The one-dimensional soft-Coulomb model of [He–H–H]²⁺

Two electrons on a continuous line repel by w(r) = 1/√(r² + 1), in atomic units. Fixed nuclei of charges 2, 1 and 1 at x = −2.75, 1.25 and 2.75 attract each with v(x) = −2/√((x + 2.75)² + 1) − 1/√((x − 1.25)² + 1) − 1/√((x − 2.75)² + 1). E is the lowest singlet, and E′ the lowest triplet. Nuclear repulsion is not included.

Bounds, including those on v, orbital energies and Onsager's cost, are rounded outwards (lower ones down, upper ones up). Gaps come from the printed numbers.

Cutting the line at ±9 with Neumann conditions can only lower E, and v ≥ −0.498 outside. With one or two electrons out there, their repulsion dropped and the rest bounded as below, the energy is at least −1.937 − 0.498 = −2.435 or −2 × 0.498 = −0.996. So a lower bound for |x| < 9 holds on the whole line, up to −2.435.

At the nuclei, v(−2.75) = −2 − 1/√17 − 1/√31.25 = −2.421, v(1.25) = −2/√17 − 1 − 1/√3.25 = −2.040 and v(2.75) = −2/√31.25 − 1/√3.25 − 1 = −1.912. Inside the cuts, orbitals 1 to 4 have energies of at least −1.937, −1.777, −1.350, −1.079. Dropping w gives E ≥ −2 × 1.937 = −3.874.

Onsager: w is positive definite, so the two electrons with countercharges 0.9, 0.6 and 0.3 at −2.75, 1.25 and 2.75 have energy ≥ 0, self-terms included. In place of their repulsion, v becomes −1.1/√((x + 2.75)² + 1) − 0.4/√((x − 1.25)² + 1) − 0.7/√((x − 2.75)² + 1), at a cost of ½(2 + 0.9² + 0.6² + 0.3²)w(0) + 0.18w(1.5) + 0.54w(4) + 0.27w(5.5) ≤ 1.910. The new levels inside the cuts give E ≥ −2 × 1.004 − 1.910 = −3.918, worse than dropping w.

A preliminary trial state gives E ≤ −3.47. Bazley's inequality w ≥ P[P(w + c)⁻¹P]⁻¹P − c holds for any projection P and shift c > 0. If P keeps the orbital products with energy under the cutoff −3.47 + c, all others stay at or above −3.47, and a finite matrix gives the bound. For the orbitals (1,1) alone, ⟨w⟩ ≈ 0.698 would become 1/0.7393 − 0.7 ≈ 0.653 at c = 0.7. The cutoff −2.77 keeps seven singlets and gives −3.475. The final trial state's main configurations in the first eight orbitals have these uncertified weights.
orbitals | energy | in that matrix's lowest state | in the final trial state
(1,2) | −1.937 − 1.777 = −3.714 | 0.7271 | 0.7279
(1,1) | −2 × 1.937 = −3.874 | 0.1887 | 0.1875
(2,2) | −2 × 1.777 = −3.554 | 0.0593 | 0.0595
(1,3) | −1.937 − 1.350 = −3.287 | 0.0216 | 0.0216
(2,3) | −1.777 − 1.350 = −3.127 | 0.0029 | 0.0029
(2,4) | −1.777 − 1.079 = −2.856 | 0.0004 | 0.0005
all others | – | under 0.0005 | 0.0001

Rayleigh–Ritz with walls at ±9 gives upper bounds, and gaps are relative to w's effect, 0.399.
c | cutoff | Neumann states | lower | upper | gap | time
0.7 | −2.77 | 7 | −3.47492 | −3.47457 | 0.088% | 20 ms
1.5 | −1.97 | 21 | −3.474862 | −3.474829 | 0.0083% | 40 ms
3 | −0.47 | 61 | −3.4748532 | −3.4748471 | 0.0015% | 60 ms
Neumann cuts at ±4 give −3.624 inside and −3.616 outside, and walls there give −3.318. Neumann cuts at ±6 give −3.477 inside and −2.777 outside, and walls there give −3.473. Altogether −3.4748532 ≤ E ≤ −3.4748471.

The same method encloses the other state.
state | bound without w (inside the cuts) | main orbitals and weight | lower | upper | minus E
lowest triplet | −3.714 | (1,2), 98% | −3.4681334 | −3.4681250 | [0.0067137, 0.0067282]

Moving the three nuclei gives:
spacings | nuclear repulsion | that plus E | E′ − E
3, 0.5 | w(0.5) + 2w(3) + 2w(3.5) = 2.0763 | [−1.85323, −1.85322] | [0.07685, 0.07687]
3.5, 1 | w(1) + 2w(3.5) + 2w(4.5) = 1.6904 | [−1.98352, −1.98351] | [0.02248, 0.02250]
4, 1.5 | w(1.5) + 2w(4) + 2w(5.5) = 1.39754232 | [−2.0773109, −2.0773047] | [0.0067137, 0.0067282]
4.5, 2 | w(2) + 2w(4.5) + 2w(6.5) = 1.1852 | [−2.12237, −2.12236] | [0.00232, 0.00235]
5.5, 3 | w(3) + 2w(5.5) + 2w(8.5) = 0.9077 | [−2.13448, −2.13447] | [0.00049, 0.00051]
The total falls at each step outwards.